Delsarte–Yudin bounds for 14 pure states on ℂP² with the double-Gaussian potential exp(−4r²) − 0.25 exp(−r²)

N = 14 pure states of a system with 3 levels act as classical particles. Unit vectors x and y have the distance r = √(1 − |⟨x,y⟩|²). The energy E sums exp(−4r²) − 0.25 exp(−r²) over all 91 pairs, and E₀ is its minimum. Particles may coincide.

Bounds are rounded outwards (lower ones down, upper ones up). Gaps and the slack on the trial come from the printed bounds.

Write exp(−4r²) − 0.25 exp(−r²) as f(t), with t = |⟨x,y⟩|². The zonal polynomials of ℂP² are P₁ = (3t − 1)/2, P₂ = (10t² − 8t + 1)/3, P₃ = (35t³ − 45t² + 15t − 1)/4, P₄ = (126t⁴ − 224t³ + 126t² − 24t + 1)/5, P₅ = (462t⁵ − 1050t⁴ + 840t³ − 280t² + 35t − 1)/6, … By the addition theorem, each structure factor S_k = 1 + (1/7) Σ_pairs P_k(t) is a sum of squares. For h = Σ c_k P_k,
E = 98 c₀ − 7 h(1) + Σ_pairs (f − h) + 7 Σ_(k≥1) c_k S_k,
so E₀ ≥ 98 c₀ − 7 h(1) if h ≤ f and c₁, c₂, … ≥ 0. Numerically f = −0.0186 + 0.244 P₁ + 0.292 P₂ + 0.159 P₃ + 0.0562 P₄ + 0.0148 P₅ + 0.00311 P₆ + 0.000543 P₇ + (8.10×10⁻⁵) P₈ + … No coefficient with 1 ≤ k ≤ 20 is below −10⁻⁵.

Linear programs find h, and interval arithmetic proves h ≤ f. The dual optimum (uncertified) gives a particle w partners at each contact point t, and its first negative S_k shows the least degree worth trying next.
degree | t (w) with w ≥ 0.01 | f(t) | lower bound | next S_k ≤ −0.002 (k ≤ 20) | seconds
1 | 0.282 (13) | −0.065 | −5.947 | S₂ = −1.0 | 0.03
2 | 0 (2.9), 0.364 (10.1) | −0.074, −0.054 | −5.306 | S₅ = −0.039 | 0.03
5 | 0.002 (3), 0.364 (10) | −0.074, −0.054 | −5.304 | – | 0.04

The best of 300 descents has, numerically, 5 kinds of site (6 + 3 + 2 + 2 + 1), with t from 0 to 0.461. Its S_k start 0.0010, 0.059, 0.80, 2.1, 0.28, 1.1, 1.0, 1.2. Its verified energy gives −5.304 ≤ E₀ ≤ −5.202. Random positions average −1.690, so the correlation energy (the amount that the upper bound saves) is 3.512. Relative to the correlation energy, the gap is 21% at degree 1, 3.0% at 2 and 2.9% at 5.

A short certificate is exactly
h = −0.0397 + 0.138 P₁ + 0.105 P₂,
with h ≤ f proved on 9 subintervals. It has h(1) = 0.2033 against f(1) = 0.75, so E₀ ≥ −5.314. Its slack on the trial is 0.112. From unrounded values, the S_k supply 39.6% of that, including S₂ (38.7%). The table shares out the rest, assigning the trial's pairs to the nearest local minimum of f − h.
t | P₁, P₂ | f | h | pairs | share of slack
0 | −0.5, 0.333 | −0.0737 | −0.0737 | 20 | 9.2%
0.364 | 0.046, −0.196 | −0.0538 | −0.0539 | 71 | 51.2%

The same h gives E₀ ≥ −0.01985N² − 0.10165N for every N.
N | lower | upper
12 | −4.0782 | −4.0628
13 | −4.6761 | −4.6036
14 | −5.314 | −5.202
15 | −5.991 | −5.862
16 | −6.708 | −6.576